Order of two Bloch levels at N in a body-centred cubic lattice with space group I4₁32

A particle in the infinite continuum has H = −∇² + V, with

V = −0.1 C₁
C₁ = sin(x + y) + sin(x − y) + cyclic

Lengths are in units of a/2π and energies of (2πħ/a)²/2m, for a cube of side a. Reciprocal vectors G = (h, j, l) have integer entries with h + j + l even, and |G|² = h² + j² + l².

At Bloch vector k = (1/2, 1/2, 0), sector A is even under (x, y, z) → (−x, −y + π, z) and (−y + π/2, −x + π/2, −z + π/2). Sector B is odd under (−x, −y + π, z) and (−y + π/2, −x + π/2, −z + π/2). Bound their lowest levels, E_A and E_B, and Δ = E_B − E_A. “+ cyclic” adds the two images, under x → y → z → x, of all the terms before it in its sum.

Bounds are rounded outwards (lower ones down, upper ones up), and each term in a sum's upper bound is rounded up. Percentages, and bounds on Δ for this V, come from the printed numbers.

Term by term V ≥ −(0.1×6) = −0.6, and subdividing the cell proves V ≥ v = −0.301.

Sector A has symmetrized waves of kinetic energy 0.5, 1.5, 2.5, …, of which six are needed.

function | kinetic energy t | mean square
f₁ = cos(x/2 + y/2) + sin(x/2 + y/2) | 0.5 | 1
f₂ = cos(x/2 − y/2 + z) − sin(x/2 − y/2 − z) | 1.5 | 1
f₃ = cos(3x/2 − y/2) − sin(3x/2 − y/2) − cos(x/2 − 3y/2) − sin(x/2 − 3y/2) | 2.5 | 2
f₄ = cos(3x/2 + y/2 + z) + sin(3x/2 + y/2 − z) − sin(x/2 + 3y/2 + z) + cos(x/2 + 3y/2 − z) | 3.5 | 2
f₅ = sin(3x/2 + y/2 + z) + cos(3x/2 + y/2 − z) − cos(x/2 + 3y/2 + z) + sin(x/2 + 3y/2 − z) | 3.5 | 2
f₆ = cos(3x/2 + 3y/2) − sin(3x/2 + 3y/2) | 4.5 | 1

C₁f₁ = (1/2) f₁ + f₂ − (1/2) f₃ − (1/2) f₄ + (1/2) f₅ − (1/2) f₆
Vf₁ = −0.05 f₁ − 0.1 f₂ + 0.05 f₃ + 0.05 f₄ − 0.05 f₅ + 0.05 f₆

So f₁ has energy θ = 0.5 − 0.05 = 0.45, and squared couplings (after normalization) w₂ = 0.1² = 0.01, w₃ = 0.05²×2 = 0.005, w₄ = 0.05²×2 = 0.005, w₅ = 0.05²×2 = 0.005 and w₆ = 0.05² = 0.0025. Orthogonal to f₁, H ≥ t + v ≥ 1.5 − 0.301 = 1.199. By the Schur complement, any E below 1.199 with Σ w/(t + v − E) ≤ θ − E is a lower bound. At E = 0.429 the sum is 0.01/0.77 + 0.005/1.77 + 0.01/2.77 + 0.0025/3.77 ≤ 0.0130 + 0.0029 + 0.0037 + 0.0007 = 0.0203, and θ − E = 0.021, so E_A ≥ 0.429. Temple's inequality, with variance Σw = 0.0275 and the second level at least 1.199, gives 0.45 − 0.0275/0.749 ≥ 0.413. V averages 0.05 in f₂, so f₁ + u f₂ has energy (0.45 − 0.2 u + 1.55 u²)/(1 + u²), and u = 0.09 gives E_A ≤ 0.441.

Sector B starts at t = 0.5, 1.5, 2.5, …, of which six are needed.

function | t | mean square
g₁ = cos(x/2 + y/2) − sin(x/2 + y/2) | 0.5 | 1
g₂ = cos(x/2 − y/2 + z) + sin(x/2 − y/2 − z) | 1.5 | 1
g₃ = cos(3x/2 − y/2) + sin(3x/2 − y/2) − cos(x/2 − 3y/2) + sin(x/2 − 3y/2) | 2.5 | 2
g₄ = cos(3x/2 + y/2 + z) − sin(3x/2 + y/2 − z) + sin(x/2 + 3y/2 + z) + cos(x/2 + 3y/2 − z) | 3.5 | 2
g₅ = sin(3x/2 + y/2 + z) − cos(3x/2 + y/2 − z) + cos(x/2 + 3y/2 + z) + sin(x/2 + 3y/2 − z) | 3.5 | 2
g₆ = cos(3x/2 + 3y/2) + sin(3x/2 + 3y/2) | 4.5 | 1

C₁g₁ = −(1/2) g₁ − g₂ + (1/2) g₃ + (1/2) g₄ + (1/2) g₅ + (1/2) g₆
Vg₁ = 0.05 g₁ + 0.1 g₂ − 0.05 g₃ − 0.05 g₄ − 0.05 g₅ − 0.05 g₆

Here θ = 0.5 + 0.05 = 0.55, and w₂ = 0.1² = 0.01, w₃ = 0.05²×2 = 0.005, w₄ = 0.05²×2 = 0.005, w₅ = 0.05²×2 = 0.005 and w₆ = 0.05² = 0.0025. E must stay below 1.5 − 0.301 = 1.199. At E = 0.527 the sum is 0.01/0.672 + 0.005/1.672 + 0.01/2.672 + 0.0025/3.672 ≤ 0.0149 + 0.0030 + 0.0038 + 0.0007 = 0.0224, and θ − E = 0.023, so E_B ≥ 0.527. Temple's inequality, with variance Σw = 0.0275, gives 0.55 − 0.0275/0.649 ≥ 0.507. V averages −0.05 in g₂, so g₁ + u g₂ has energy (0.55 + 0.2 u + 1.45 u²)/(1 + u²), and u = −0.11 gives E_B ≤ 0.540.

So far 0.086 ≤ Δ ≤ 0.111, which already puts A lower. Now let P project on a sector's n functions of least kinetic energy, listed above or not. Ritz's upper bound ignores the rest. Schur's lower bound keeps the couplings to them, but lowers V to −0.301 among them. Aronszajn's lowers W = V + 0.301 ≥ 0 to WP(PWP)⁻¹PW, and also bounds the second level, which Temple's inequality needs.

sector | n | Ritz (upper) | Schur | Aronszajn | Temple | (upper − best lower)/splitting | time
A | 1 | 0.450 | 0.429 | 0.431 | 0.415 | 19% | 4 ms
A | 3 | 0.4390 | 0.4343 | 0.4344 | 0.4268 | 4.7% | 4 ms
A | 7 | 0.434790 | 0.434765 | 0.434765 | 0.434666 | 0.026% | 4 ms
A | 18 | 0.43476692 | 0.43476656 | 0.43476657 | 0.43476379 | 0.00036% | 5 ms
B | 1 | 0.550 | 0.527 | 0.528 | 0.510 | 23% | 5 ms
B | 3 | 0.5360 | 0.5319 | 0.5320 | 0.5234 | 4.1% | 4 ms
B | 7 | 0.532394 | 0.532359 | 0.532359 | 0.532188 | 0.036% | 4 ms
B | 18 | 0.53236124 | 0.53236094 | 0.53236094 | 0.53235810 | 0.00031% | 5 ms

Hence 0.09759402 ≤ Δ ≤ 0.09759467, and A is lower. Among all the levels at this k (uncertified), E_A is band 1 and E_B is band 2.

First-order perturbation theory gives Δ = 0.1. Second order gives 0.45 − 0.01/1 − 0.005/2 − 0.01/3 − 0.0025/4 ≈ 0.4335 for A, which is provably too low, by about 1.3% of |Δ|. For B it gives 0.55 − 0.01/1 − 0.005/2 − 0.01/3 − 0.0025/4 ≈ 0.5335, which is provably too high, by about 1.2% of |Δ|.

With λV in place of V, second order predicts Δ ≈ 0.1 λ.

λ | predicted | certified Δ
−1 | −0.100 | [−0.0976, −0.0975]
0.25 | 0.0250 | [0.0249, 0.0250]
0.5 | 0.0500 | [0.0496, 0.0497]
1 | 0.100 | [0.0975, 0.0976]
2 | 0.200 | [0.182, 0.183]
4 | 0.400 | [0.288, 0.289]